Delsarte–Yudin bounds for 24 particles on the sphere S² with the flat-topped repulsion exp(−(r/1.5)⁸)

N = 24 classical particles lie on the unit sphere in ℝ³, and r is the chord between two. The energy E sums exp(−(r/1.5)⁸) over all 276 pairs, and E₀ is its minimum. Particles may coincide.

Bounds are rounded outwards (lower ones down, upper ones up). Gaps and the slack on the trial come from the printed bounds.

Write exp(−(r/1.5)⁸) as f(t), with t = x·y = 1 − r²/2. The zonal polynomials of S² are P₁ = t, P₂ = (3t² − 1)/2, P₃ = (5t³ − 3t)/2, P₄ = (35t⁴ − 30t² + 3)/8, P₅ = (63t⁵ − 70t³ + 15t)/8, … By the addition theorem, each structure factor S_k = 1 + (1/12) Σ_pairs P_k(t) is a sum of squares. For h = Σ c_k P_k,
E = 288 c₀ − 12 h(1) + Σ_pairs (f − h) + 12 Σ_(k≥1) c_k S_k,
so E₀ ≥ 288 c₀ − 12 h(1) if h ≤ f and c₁, c₂, … ≥ 0. Numerically f = 0.510 + 0.688 P₁ − 0.0211 P₂ − 0.262 P₃ + 0.0204 P₄ + 0.0960 P₅ − 0.0145 P₆ + … The negative P₂ term rules out h = f.

Linear programs find h, and interval arithmetic proves h ≤ f. The dual optimum (uncertified) gives a particle w partners at each contact point t, and its first negative S_k shows the least degree worth trying next.
degree | t (w) with w ≥ 0.01 | f(t) | lower bound | next S_k ≤ −0.002 (k ≤ 30) | seconds
1 | −0.391 (17.3), 1 (5.7) | 0.097, 1 | 88.95 | – | 0.02

The best of 300 descents puts the particles on 4 sites, to within r = 0.02: 4 sites holding 6. Pairs of sites lie at t = −1/3 (×6). Its S_k start 0, 0, 13, 6.2, 0, 9.5. Its verified energy gives 88.95 ≤ E₀ ≤ 90.04. Random positions average 140.72, so the correlation energy (the amount that the upper bound saves) is 50.68. Relative to the correlation energy, the gap is 2.2% at degree 1.

A short certificate is exactly
h = 0.3503 + 0.649 P₁,
with h ≤ f proved on 9 subintervals. It has h(1) = 0.9993 against f(1) = 1, so E₀ ≥ 88.89. Its slack on the trial is 1.15. From unrounded values, the S_k supply under 0.1% of that. The table shares out the rest, assigning the trial's pairs to the nearest local minimum of f − h.
t | P₁ | f | h | pairs | share of slack
−0.391 | −0.391 | 0.0966 | 0.0965 | 216 | 96.3%
1 | 1 | 1.0000 | 0.9993 | 60 | 3.7%

The same h gives E₀ ≥ 0.17515N² − 0.49965N for every N.
N | lower | trial's sites × occupancy | upper
22 | 73.78 | 2×6 + 2×5 | 75.01
23 | 81.16 | 3×6 + 1×5 | 82.40
24 | 88.89 | 4×6 | 90.04
25 | 96.97 | 1×7 + 3×6 | 98.43
26 | 105.41 | 2×7 + 2×6 | 107.02

Must particles come close? If all pairs have r ≥ r₀, h ≤ f is only needed there, and degree 30 gives E ≥ 89.01 for r₀ = 0.05, E ≥ 90.01 for r₀ = 0.1 and E ≥ 96.09 for r₀ = 0.2. The last exceeds the upper bound, so every ground state has a pair with r < 0.2.